Spin conditions in density-matrix bounds: MnH₂, (9e, 8o)

The model geometry, chosen for the quartet, is C2v, with these bond lengths in Å: each Mn–H 1.57. Angle: H1–Mn–H2 115°. H is the Coulomb Hamiltonian of 9 electrons in the 8 natural orbitals of a CASSCF/def2-TZVP solution, averaged equally over ⁴B₂ and ⁶A₁, with 9 inner orbitals (5 a₁, 2 b₁, 2 b₂) kept full. This finite model is defined by its integrals in double precision, and its lower bounds say nothing about the continuum.

Orbitals (C2v labels; main atomic weights):
1 (a₁): σ(Mn–H); H 1s 73%, Mn 4s 23%
2 (b₂): σ(Mn–H); H 1s 77%, Mn 3d 20%
3 (a₁), 4 (b₁), 5 (a₁), 6 (a₂): Mn 3d
7 (b₂): σ*(Mn–H); Mn 3d 79%, H 1s 18%
8 (a₁): σ*(Mn–H); Mn 4s 56%, H 1s 21%, non-valence 16%

The determinant Φ with occupations |22211100⟩ and unpaired spins up lies at −1150.7903 hartree. E is H's lowest quartet eigenvalue, in millihartree (mEh) from there, and −E will be called the correlation energy. How much does each way of imposing the spin tighten the lower bound, and can the bounds order the quartet and the sextet of this H?

Energy bounds are rounded outwards (lower ones down, upper ones up). The gaps and percentages that follow come from the printed numbers.

⟨H⟩ is linear in the one- and two-electron density matrices (the moments), so its minimum under conditions that every state obeys is a lower bound, here certified in interval arithmetic. The minimizing moments are called the optimum. With annihilators a, occupations n = a†a and their total N, ⟨B†B⟩ ≥ 0 for any linear combination B of monomials aa (D), a†a† (Q) or a†a (G). For aaa (T1) or a†aa (T2), the three-electron terms cancel in ⟨B†B + BB†⟩ ≥ 0. T2′ is ⟨B†B + CC†⟩ ≥ 0, where C is of type a†aa and B adds single annihilators to it.

Full CI (336 ⁴B₂ functions) gives a state Ψ with the leading weights |22211100⟩ 0.825, |21111111⟩ 0.049, |21211110⟩ 0.047, |22111101⟩ 0.017, |22011120⟩ 0.013, |22121010⟩ 0.010 and occupations 1.988, 1.862, 1.868, 1.011, 1.003, 0.990, 0.173, 0.106. Ψ proves E ≤ −60.829 and is numerically exact, so a lower bound's gap to that is its own slack. The lowest doublet (²B₂, led by |22211100⟩ 0.830, |22112100⟩ 0.043) is at most 16.1, the lowest sextet (⁶A₁, led by |22111110⟩ 0.950, |21111120⟩ 0.019) is at most −140.833 and the lowest octet (⁸B₂, led by |21111111⟩ 0.999, |11211111⟩ 0.00070) is at most 144.4.

With only ⟨X(N − 9)⟩ = 0, for X = 1 or a†a, every spin is admitted, so the sextet caps the bound at −140.833. ⟨X(S_z − 3/2)⟩ = 0 admits every S ≥ 3/2, so the sextet caps that bound at −140.833. ⟨S²⟩ = 15/4 on spin-averaged moments admits mixtures, such as 5/8 doublet and 3/8 sextet (5/8×3/4 + 3/8×35/4 = 15/4). Those trial states give 5/8×16.1 + 3/8×(−140.833) ≈ −42.7, which is above E, so this mixture does no harm. One can also fix ⟨S²⟩ together with any S_z of the quartet. In the top component, S_z = 3/2, which is Ψ's and has 6 ↑ and 3 ↓ electrons, ⟨S₋S₊⟩ = 15/4 − 3/2×5/2 = 0, so ⟨XS₊⟩ = 0 as well.

Lower bounds on E, with gaps over the correlation energy (– was not run):
imposed | moments | DQG | DQG+T1 | DQG+T1+T2′ | seconds | ⟨S²⟩ at DQG
no spin | 337 | −147.5 (142%) | −144.0 (137%) | −141.1 (132%) | 0.1/0.3/1.7 | 8.39
S², averaged | 337 | −103.6 (70%) | −88.3 (45%) | −67.10 (10%) | 0.1/0.2/1.6 | 3.75
S_z = 3/2 alone | 840 | −144.8 (138%) | −142.5 (134%) | – | 0.6/1.1 | 8.70
S², S_z = 1/2 | 840 | −94.9 (56%) | −77.03 (27%) | – | 0.6/1.3 | 3.75
S², S_z = 3/2, S₊ | 840 | −71.82 (18%) | −66.45 (9.2%) | −61.354 (0.86%) | 0.8/1.5/10 | 3.75

The top component closes 74% of the averaged DQG gap. In a true quartet, the projection theorem gives that component's n↑, n↓ = n/2 ± 2/5 ⟨s·S⟩ for an orbital with occupation n and spin s. At the DQG optima (uncertified):
orbital | n↑, n↓ in Ψ | top component | averaged n | averaged ⟨s·S⟩ | implied n↑, n↓
1 | 0.994, 0.994 | 0.990, 0.989 | 1.978 | −0.027 | 0.978, 1.000
2 | 0.909, 0.954 | 0.888, 0.951 | 1.860 | −0.242 | 0.833, 1.027
3 | 0.964, 0.904 | 0.954, 0.861 | 1.464 | 0.437 | 0.907, 0.557
4 | 0.990, 0.021 | 0.987, 0.028 | 1.036 | 1.195 | 0.996, 0.040
5 | 0.990, 0.013 | 0.986, 0.023 | 1.054 | 1.161 | 0.991, 0.063
6 | 0.982, 0.007 | 0.980, 0.022 | 1.041 | 1.163 | 0.986, 0.055
7 | 0.133, 0.040 | 0.173, 0.047 | 0.456 | 0.219 | 0.316, 0.140
8 | 0.037, 0.068 | 0.043, 0.078 | 0.111 | −0.155 | −0.007, 0.118
No quartet has n₂↓ = 1.027 or n₈↑ = −0.007.

With S_z = 3/2 alone, the DQG optimum breaks ⟨XS₊⟩ = 0 for X = a†₄↓a₄↑.
term of XS₊ | Ψ | that optimum
a†₁↑a†₄↓a₄↑a₁↓ | 0.000 | 0.000
a†₂↑a†₄↓a₄↑a₂↓ | −0.021 | 0.003
a†₃↑a†₄↓a₄↑a₃↓ | 0.003 | 0.196
n₄↓ − n₄↑n₄↓ | 0.010 | 0.199
a†₄↓a†₅↑a₅↓a₄↑ | 0.009 | 0.199
a†₄↓a†₆↑a₆↓a₄↑ | 0.008 | 0.198
a†₄↓a†₇↑a₇↓a₄↑ | 0.003 | 0.195
a†₄↓a†₈↑a₈↓a₄↑ | −0.011 | 0.001
sum | 0.001 (0 before rounding) | 0.991

Even in the top component, the DQG optimum violates T1, for example on orbitals 1 [σ(Mn–H)], 3 [Mn 3d] and 8 [σ*(Mn–H)]. For B = a₈↓a₃↓a₁↓ (braces are anticommutators), {B†, B} = n₁↓n₃↓n₈↓ + (1−n₁↓)(1−n₃↓)(1−n₈↓) = 1 − n₁↓ − n₃↓ − n₈↓ + n₁↓n₃↓ + n₁↓n₈↓ + n₃↓n₈↓ has the mean 0.005 in Ψ, but −0.004 in that optimum. Alone, this inequality gives E ≥ −71.74, closing 0.7% of the gap.

There too, the DQG optimum violates T2, for example on orbitals 2 [σ(Mn–H)], 3 [Mn 3d] and 7, 8 [σ*(Mn–H)]. Take B₁ = a†₈↑a₃↓a₂↑, B₂ = a†₇↓a₈↓a₃↓ and B₃ = a†₈↑a₈↓a₂↑.
rounded mean of | Ψ | DQG
{B₁†, B₁} = n₂↑n₃↓(1−n₈↑) + (1−n₂↑)(1−n₃↓)n₈↑ = n₈↑ + n₂↑n₃↓ − n₂↑n₈↑ − n₃↓n₈↑ | 0.849 | 0.801
{B₂†, B₂} = n₃↓(1−n₇↓)n₈↓ + (1−n₃↓)n₇↓(1−n₈↓) | 0.024 | 0.018
{B₃†, B₃} = n₂↑(1−n₈↑)n₈↓ + (1−n₂↑)n₈↑(1−n₈↓) | 0.031 | 0.015
{B₁†, B₂} = −[n₃↓ + (1−n₃↓)]a†₂↑a†₇↓a₈↓a₈↑ = −a†₂↑a†₇↓a₈↓a₈↑ | −0.004 | 0.002
{B₁†, B₃} = [n₂↑(1−n₈↑) − (1−n₂↑)n₈↑]a†₃↓a₈↓ = (n₂↑ − n₈↑)a†₃↓a₈↓ | 0.107 | 0.116
{B₂†, B₃} = −[n₈↓ + (1−n₈↓)]a†₃↓a†₈↑a₇↓a₂↑ = −a†₃↓a†₈↑a₇↓a₂↑ | −0.012 | −0.011
For B = B₁ − 2B₂ − 5B₃, the last column gives ⟨B†B + BB†⟩ = 0.801 + 4×0.018 + 25×0.015 − 4×0.002 − 10×0.116 − 20×0.011 = −0.140, against 0.426 in Ψ. Alone, this 3×3 block gives E ≥ −71.64, closing 1.6% of the gap.

With averaged moments, the DQG optimum violates T1, for example on orbitals 3, 5 [Mn 3d] and 7 [σ*(Mn–H)]. Take B₁ = a₇↑a₅↑a₃↓, B₂ = a₇↑a₅↓a₃↑ and B₃ = a₇↑a₅↓a₅↑.
rounded mean of | averaged Ψ | DQG
{B₁†, B₁} = n₃↓n₅↑n₇↑ + (1−n₃↓)(1−n₅↑)(1−n₇↑) = 1 − n₃↓ − n₅↑ − n₇↑ + n₃↓n₅↑ + n₃↓n₇↑ + n₅↑n₇↑ | 0.041 | 0.097
{B₂†, B₂} = n₃↑n₅↓n₇↑ + (1−n₃↑)(1−n₅↓)(1−n₇↑) | 0.036 | 0.046
{B₃†, B₃} = n₅↑n₅↓n₇↑ + (1−n₅↑)(1−n₅↓)(1−n₇↑) | 0.002 | 0.008
{B₁†, B₂} = [n₇↑ + (1−n₇↑)]a†₃↓a†₅↑a₅↓a₃↑ = a†₃↓a†₅↑a₅↓a₃↑ | 0.010 | 0.067
{B₁†, B₃} = −[n₅↑n₇↑ − (1−n₅↑)(1−n₇↑)]a†₃↓a₅↓ = (1 − n₅↑ − n₇↑)a†₃↓a₅↓ | 0.005 | 0.041
{B₂†, B₃} = [n₅↓n₇↑ − (1−n₅↓)(1−n₇↑)]a†₃↑a₅↑ = −(1 − n₅↓ − n₇↑)a†₃↑a₅↑ | −0.003 | −0.028
For B = B₁ − B₂ − B₃, the last column gives ⟨B†B + BB†⟩ = 0.097 + 0.046 + 0.008 − 2×0.067 − 2×0.041 − 2×0.028 = −0.121, against 0.043 in the averaged Ψ.

The sextet is bounded with averaged moments and ⟨S²⟩ = 35/4. With the top component's bounds and the two trial energies, that encloses its height above the quartet.
conditions | sextet ≥ | at least | at most
DQG | −146.50 | −146.50 − (−60.829) = −85.671 | −140.833 − (−71.82) = −69.013
DQG+T1 | −143.29 | −143.29 − (−60.829) = −82.461 | −140.833 − (−66.45) = −74.383
DQG+T1+T2′ | −141.012 | −141.012 − (−60.829) = −80.183 | −140.833 − (−61.354) = −79.479
DQG proves that the sextet is the lower of the two in these orbitals, and the last rung pins the splitting to a width of 0.704, or 0.88% of the trial energies' difference.